Ground-state bootstrap of an anharmonic well in a magnetic field

A spinless particle of unit mass and charge moves in ℝ², with ħ = 1, in a uniform field B = 2 across the plane. H = ½(p − A)² + V, with A = ½B(−y, x) and
  V = −(x² + y²) + 0.1(x² + y²)² + x²y² + 0.25(x² + y²)³.
Bound the ground energy E₀ on both sides.

Bounds, including those on V and trial energies, are rounded outwards (lower ones down, upper ones up). Widths, growth factors and percentages come from the printed numbers, and keep two significant digits.

Expanded,
  H = 0.5p_x² + 0.5p_y² − xp_y + yp_x + 0.25x⁶ + 0.75x⁴y² + 0.75x²y⁴ + 0.25y⁶ + 0.1x⁴ + 1.2x²y² + 0.1y⁴ − 0.5x² − 0.5y².
Means are averaged over the symmetries (x, y) → (−x, −y); y → −y with complex conjugation; (x, y) → (y, −x). The equations of motion are
  i[H, x] = p_x + y
  i[H, y] = p_y − x
  i[H, p_x] = p_y − 1.5x⁵ − 3x³y² − 1.5xy⁴ − 0.4x³ − 2.4xy² + x
  i[H, p_y] = −p_x − 1.5x⁴y − 3x²y³ − 1.5y⁵ − 2.4x²y − 0.4y³ + y
and stationarity gives
  O = xp_x: ⟨p_x²⟩ + ⟨xp_y⟩ + ⟨yp_x⟩ − 1.5⟨x⁶⟩ − 3⟨x⁴y²⟩ − 1.5⟨x²y⁴⟩ − 0.4⟨x⁴⟩ − 2.4⟨x²y²⟩ + ⟨x²⟩ = 0
  O = yp_y: ⟨p_y²⟩ − ⟨xp_y⟩ − ⟨yp_x⟩ − 1.5⟨x⁴y²⟩ − 3⟨x²y⁴⟩ − 1.5⟨y⁶⟩ − 2.4⟨x²y²⟩ − 0.4⟨y⁴⟩ + ⟨y²⟩ = 0
No operator lowers the ground energy, so ⟨O†[H, O]⟩ ≥ 0:
  O = x − iy: −⟨xp_y⟩ + ⟨yp_x⟩ + ⟨x²⟩ + ⟨y²⟩ + 1 ≥ 0
  O = p_x + ip_y: −⟨p_x²⟩ − ⟨p_y²⟩ + 1.5⟨x⁵p_y⟩ − 1.5⟨x⁴yp_x⟩ + 3⟨x³y²p_y⟩ − 3⟨x²y³p_x⟩ + 1.5⟨xy⁴p_y⟩ − 1.5⟨y⁵p_x⟩ + 0.4⟨x³p_y⟩ − 2.4⟨x²yp_x⟩ + 2.4⟨xy²p_y⟩ − 0.4⟨y³p_x⟩ − ⟨xp_y⟩ + ⟨yp_x⟩ + 4.5⟨x⁴⟩ + 9⟨x²y²⟩ + 4.5⟨y⁴⟩ + 1.8⟨x²⟩ + 1.8⟨y²⟩ − 1 ≥ 0
  O = p_x − ip_y: ⟨p_x²⟩ + ⟨p_y²⟩ − 1.5⟨x⁵p_y⟩ + 1.5⟨x⁴yp_x⟩ − 3⟨x³y²p_y⟩ + 3⟨x²y³p_x⟩ − 1.5⟨xy⁴p_y⟩ + 1.5⟨y⁵p_x⟩ − 0.4⟨x³p_y⟩ + 2.4⟨x²yp_x⟩ − 2.4⟨xy²p_y⟩ + 0.4⟨y³p_x⟩ + ⟨xp_y⟩ − ⟨yp_x⟩ + 4.5⟨x⁴⟩ + 9⟨x²y²⟩ + 4.5⟨y⁴⟩ + 1.8⟨x²⟩ + 1.8⟨y²⟩ − 1 ≥ 0
  O = p_x − ix: −⟨p_x²⟩ + ⟨xp_y⟩ − ⟨yp_x⟩ − 1.5⟨x⁶⟩ − 3⟨x⁴y²⟩ − 1.5⟨x²y⁴⟩ + 3.35⟨x⁴⟩ + 2.1⟨x²y²⟩ + 0.75⟨y⁴⟩ + 1.6⟨x²⟩ + 1.2⟨y²⟩ ≥ 0
  O = p_y − iy: −⟨p_y²⟩ + ⟨xp_y⟩ − ⟨yp_x⟩ − 1.5⟨x⁴y²⟩ − 3⟨x²y⁴⟩ − 1.5⟨y⁶⟩ + 0.75⟨x⁴⟩ + 2.1⟨x²y²⟩ + 3.35⟨y⁴⟩ + 1.2⟨x²⟩ + 1.6⟨y²⟩ ≥ 0
Products of x and p are Weyl-ordered.

The lowest Landau level and V ≥ −0.651, which a sum of squares proves, give E₀ ≥ 0.349. With mixed moments, H equals 0.8028 + v†Gv, where the positive pivots of G's Gaussian elimination show that it is a sum of squares:
  v = (p_y, ip_x, iy³, xy², ix²y, x³, iy, x), G = [0.5, −0.2014, −0.2688, 0, −0.3694, 0, −0.4014, −0.5; −0.2014, 0.5, 0, 0.3694, 0, 0.2688, 0.5, 0.4014; −0.2688, 0, 0.25, −0.0955, 0.1153, −0.06947, 0.05, 0.217; 0, 0.3694, −0.0955, 0.5194, −0.1313, 0.1153, 0.2983, 0.3; −0.3694, 0, 0.1153, −0.1313, 0.5194, −0.0955, 0.3, 0.2983; 0, 0.2688, −0.06947, 0.1153, −0.0955, 0.25, 0.217, 0.05; −0.4014, 0.5, 0.05, 0.2983, 0.3, 0.217, 0.6758, 0.563; −0.5, 0.4014, 0.217, 0.3, 0.2983, 0.05, 0.563, 0.6758], pivots ≈ 0.50, 0.42, 0.078, 0.19, 0.0024, 9.5×10⁻⁴, 9.7×10⁻⁴, 9.7×10⁻⁴
So E₀ ≥ 0.8028.

By themselves, squares O†O with O above weight 3 add nothing, since their leading terms can't cancel. They count in the rows that impose both ⟨O†O⟩ ≥ 0 and ⟨O†[H, O]⟩ ≥ 0. The weights are 1 for x and y and 3 for each momentum. The table has the least and greatest ⟨H⟩ that the constraints allow, for all O up to a weight, from exactly checked semidefinite duals. The width between them is relative to E₀ − min V ≈ 1.59.

constraints | free moments | lower | upper | width | seconds
squares only | 9 | 0.83 | none | — | 0.02
both, weight 3 | 11 | 0.83 | 1.37 | 0.34 | 0.06
both, weight 4 | 18 | 0.918 | 0.998 | 0.050 | 0.1
both, weight 5 | 28 | 0.9354 | 0.968 | 0.021 | 0.2
both, weight 6 | 37 | 0.936550 | 0.936640 | 5.7×10⁻⁵ | 0.7
both, weight 7 | 52 | 0.93658624 | 0.93658639 | 9.4×10⁻⁸ | 2

A trial state with 46 oscillator states a mode gives E₀ ≤ 0.93658628. With constraints left out at weight 6, each bound's distance from the opposite end of the best interval, [0.93658624, 0.93658628], grows by the factor in brackets:

restriction | lower | upper
momenta appear in no product | 0.906 (×840) | 1.32 (×7100)
no product of two momenta | 0.936532 (×1.5) | 0.962 (×470)
no O above weight 3 mixes variables | 0.9330 (×99) | 1.09 (×2900)
⟨O†[H, O]⟩ ≥ 0 only to weight 5, stationarity kept | 0.9355 (×30) | 0.936674 (×1.6)
⟨O†O⟩ only to weight 5 | 0.93647 (×3.2) | 0.9418 (×97)

With ⟨H⟩ at most the trial state's energy, the constraints bound other means, beside uncertified values.

mean of | certified at weight 6 | an optimum with squares only
L = xp_y − yp_x | [0.00147, 0.00160] | 0.38
x² + y² | [0.64677, 0.64701] | 0.92
(x² + y²)² | [0.72908, 0.72943] | 0.85

The trial states (x + iy)ᵐ exp(−(x² + y²)/4v) have energies
  m = 0: 0.25/v − v + 1.8v² + 12v³ ≤ 1.017 at v = 0.29
  m = 1: 0.5/v − 1 − 2v + 5.4v² + 48v³ ≤ 1.578 at v = 0.24
At B = 0, weight 6 and a trial state put the ground energy in [0.593458, 0.593524], so the diamagnetic shift is in [0.3430622, 0.3431283]. Keeping the zero-field state adds B²⟨x² + y²⟩/8 ≈ 0.3657, which is 6.6% above the shift's upper bound. In other fields, at weight 6:

B | E₀ | ⟨xp_y − yp_x⟩
1 | [0.68326, 0.68337] | [0.0006, 0.0009]
3 | [1.312785, 1.312878] | [0.0022, 0.0026]
4 | [1.76534, 1.76547] | [0.0033, 0.0045]